Critical couplings of the finite-range well (1 − r)²/r^(3/2) in four dimensions, from Birman–Schwinger traces

In the continuum in four dimensions, H = −∇² − g v(r) (ħ = 1, mass ½), with v(r) = (1 − r)²/r^(3/2) for r < 1 and v = 0 beyond. Bound states with ℓ = 0 appear at couplings g₁ < g₂ < …. Bound the first two from the sums Tₙ = Σⱼ gⱼ⁻ⁿ, then repeat for ℓ = 1 and for ℓ = 2.

Bounds are rounded outwards (lower ones down, upper ones up). Percentages come from the printed numbers.

At zero energy the radial function is f, with f″ + 3f′/r = −g v f and f(0) = 1. It joins 1/r² at r = 1 when the Jost function D(g) = f(1) + f′(1)/2 vanishes. In f = Σ(−g)ⁿfₙ, with f₀ = 1, the step from v fₙ to fₙ₊₁ turns r^p into r^(p+2)/((p + 2)(p + 4)). With D = Σ(−g)ⁿdₙ, so that dₙ₊₁ = ∫₀¹ r v fₙ dr/2:

v f₀ = 1/r^(3/2) − 2/√r + √r
f₁ = 4√r/5 − 8r^(3/2)/21 + 4r^(5/2)/45
d₁ = 1 − 2/3 + 1/5 = 8/15 ≈ 0.5333333
v f₁ = 4/(5r) − 208/105 + 104r/63 − 176r²/315 + 4r³/45
f₂ = 4r/15 − 26r²/105 + 104r³/945 − 22r⁴/945 + 4r⁵/1575
d₂ = 2/5 − 52/105 + 52/189 − 22/315 + 2/225 = 562/4725 ≈ 0.1189418
v f₂ = 4/(15√r) − 82√r/105 + 824r^(3/2)/945 − 464r^(5/2)/945 + 752r^(7/2)/4725 − 134r^(9/2)/4725 + 4r^(11/2)/1575
f₃ = 16r^(3/2)/315 − 328r^(5/2)/4725 + 3296r^(7/2)/72765 − 1856r^(9/2)/110565 + 3008r^(11/2)/779625 − 536r^(13/2)/1044225 + 16r^(15/2)/448875
d₃ = 4/45 − 82/525 + 824/6615 − 464/8505 + 752/51975 − 134/61425 + 4/23625 = 3227456/212837625 ≈ 0.01516394
d₄ ≈ 0.001267485, d₅ ≈ 0.00007522144, d₆ ≈ 3.342250×10⁻⁶

Decimals are shown rounded, and later steps use unrounded values. D is the determinant Π(1 − g/gⱼ) of a positive kernel, so T₁ = d₁, T₂ = d₁T₁ − 2d₂, and so on by Newton's identities:

T₂ = 64/225 − 1124/4725 = 44/945 ≈ 0.04656085
T₃ = 352/14175 − 4496/70875 + 3227456/70945875 = 97744/14189175 ≈ 0.006888632
T₄ ≈ 0.003673937 − 0.005538031 + 0.008087432 − 0.005069939 ≈ 0.001153399
T₅ ≈ 0.0002019611, T₆ ≈ 0.00003603341

Positivity means Tₙ^(−1/n) < g₁ < Tₙ₋₁/Tₙ. By Bonferroni's inequalities, the first zero of D cut off at order n is a lower bound for odd n and an upper one for even n. A validated node count gives 5.5158 < g₁ < 5.5159, and brackets give each printed bound's relative error, from the middle of that interval.

n | Tₙ^(−1/n) | Tₙ₋₁/Tₙ | zero at order n
1 | 1.87 (66%) | none | 1.87 (66%)
2 | 4.63 (16%) | 11.46 (108%) | none
3 | 5.25 (4.8%) | 6.76 (23%) | 3.26 (41%)
4 | 5.426 (1.6%) | 5.98 (8.4%) | none
5 | 5.482 (0.61%) | 5.72 (3.7%) | 4.60 (17%)
6 | 5.502 (0.25%) | 5.605 (1.6%) | none

Four traces also define a 2×2 Ritz problem, (T₁ − gT₂)(T₃ − gT₄) = (T₂ − gT₃)², or g² − 47.10490g + 240.9638 = 0. Its roots G₁ ≈ 5.83934 and G₂ ≈ 41.266 give g₁ ≤ 5.84, 1.4 times closer than T₃/T₄, and g₂ ≤ 41.3. Taking G₂⁻⁴ ≈ 3.45×10⁻⁷ out of T₄ raises that trace's bound from 5.42631 to g₁ ≥ 5.42672, which removes 0.46% of its error. Taking G₁⁻³ ≈ 0.0050224 out of T₃ gives g₂ ≥ 8.1, which is 28% below the node count's g₂ ≈ 11.225.

For ℓ = 1, the divisor is (p + 2)(p + 6) and D = f(1) + f′(1)/4:
v f₀ = 1/r^(3/2) − 2/√r + √r
f₁ = 4√r/9 − 8r^(3/2)/33 + 4r^(5/2)/65
d₁ = 1/2 − 1/3 + 1/10 = 4/15 ≈ 0.2666667
v f₁ = 4/(9r) − 112/99 + 6376r/6435 − 784r²/2145 + 4r³/65
f₂ = 4r/45 − 28r²/297 + 6376r³/135135 − 49r⁴/4290 + 4r⁵/2925
d₂ = 1/9 − 14/99 + 1594/19305 − 49/2145 + 1/325 = 3137/96525 ≈ 0.03249935
d₃ ≈ 0.002428475, d₄ ≈ 0.0001258648
T₂ = 16/225 − 6274/96525 = 118/19305 ≈ 0.006112406
T₃ = 472/289575 − 12548/1447875 + 73912526/10145260125 = 505042/2029052025 ≈ 0.0002489054
T₄ ≈ 0.000066374773 − 0.000198649241 + 0.000647593283 − 0.000503459336 ≈ 0.00001185948
Then g² − 155.7620g + 2753.713 = 0, so 17.04 ≤ g₁ ≤ 20.4 and, from T₄, 20.1 ≤ g₂ ≤ 136.

For ℓ = 2, the divisor is (p + 2)(p + 8) and D = f(1) + f′(1)/6:
v f₀ = 1/r^(3/2) − 2/√r + √r
f₁ = 4√r/13 − 8r^(3/2)/45 + 4r^(5/2)/85
d₁ = 1/3 − 2/9 + 1/15 = 8/45 ≈ 0.1777778
v f₁ = 4/(13r) − 464/585 + 7064r/9945 − 208r²/765 + 4r³/85
f₂ = 4r/91 − 29r²/585 + 7064r³/268515 − 26r⁴/3825 + 4r⁵/4675
d₂ = 2/39 − 116/1755 + 3532/89505 − 26/2295 + 2/1275 = 6662/447525 ≈ 0.01488632
d₃ ≈ 0.0007848928, d₄ ≈ 0.00002938851
T₂ = 64/2025 − 13324/447525 = 164/89505 ≈ 0.001832300
T₃ = 1312/4027725 − 53296/20138625 + 843459272/358205722875 ≈ 0.00003396383
T₄ ≈ 6.03801508×10⁻⁶ − 0.00002727620076 + 0.00013953649672 − 0.00011755404666 ≈ 7.442644×10⁻⁷
Then g² − 333.4471g + 12754.67 = 0, so 34.0 ≤ g₁ ≤ 44.1 and, from T₄, 38.0 ≤ g₂ ≤ 290.

In these two cases node counts give g₁ ≈ 17.999 and 37.442, and g₂ ≈ 27.685 and 51.067, so g₂/g₁ goes from 2.04 to 1.54 and 1.36. Bargmann's 1/T₁ now falls short of g₁ by 79% and 85%, and T₂^(−1/2) by 29% and 38%. These intervals don't order the second ℓ = 0 level and the first ℓ = 2 level, which the node count puts at g ≈ 11.225 and 37.442.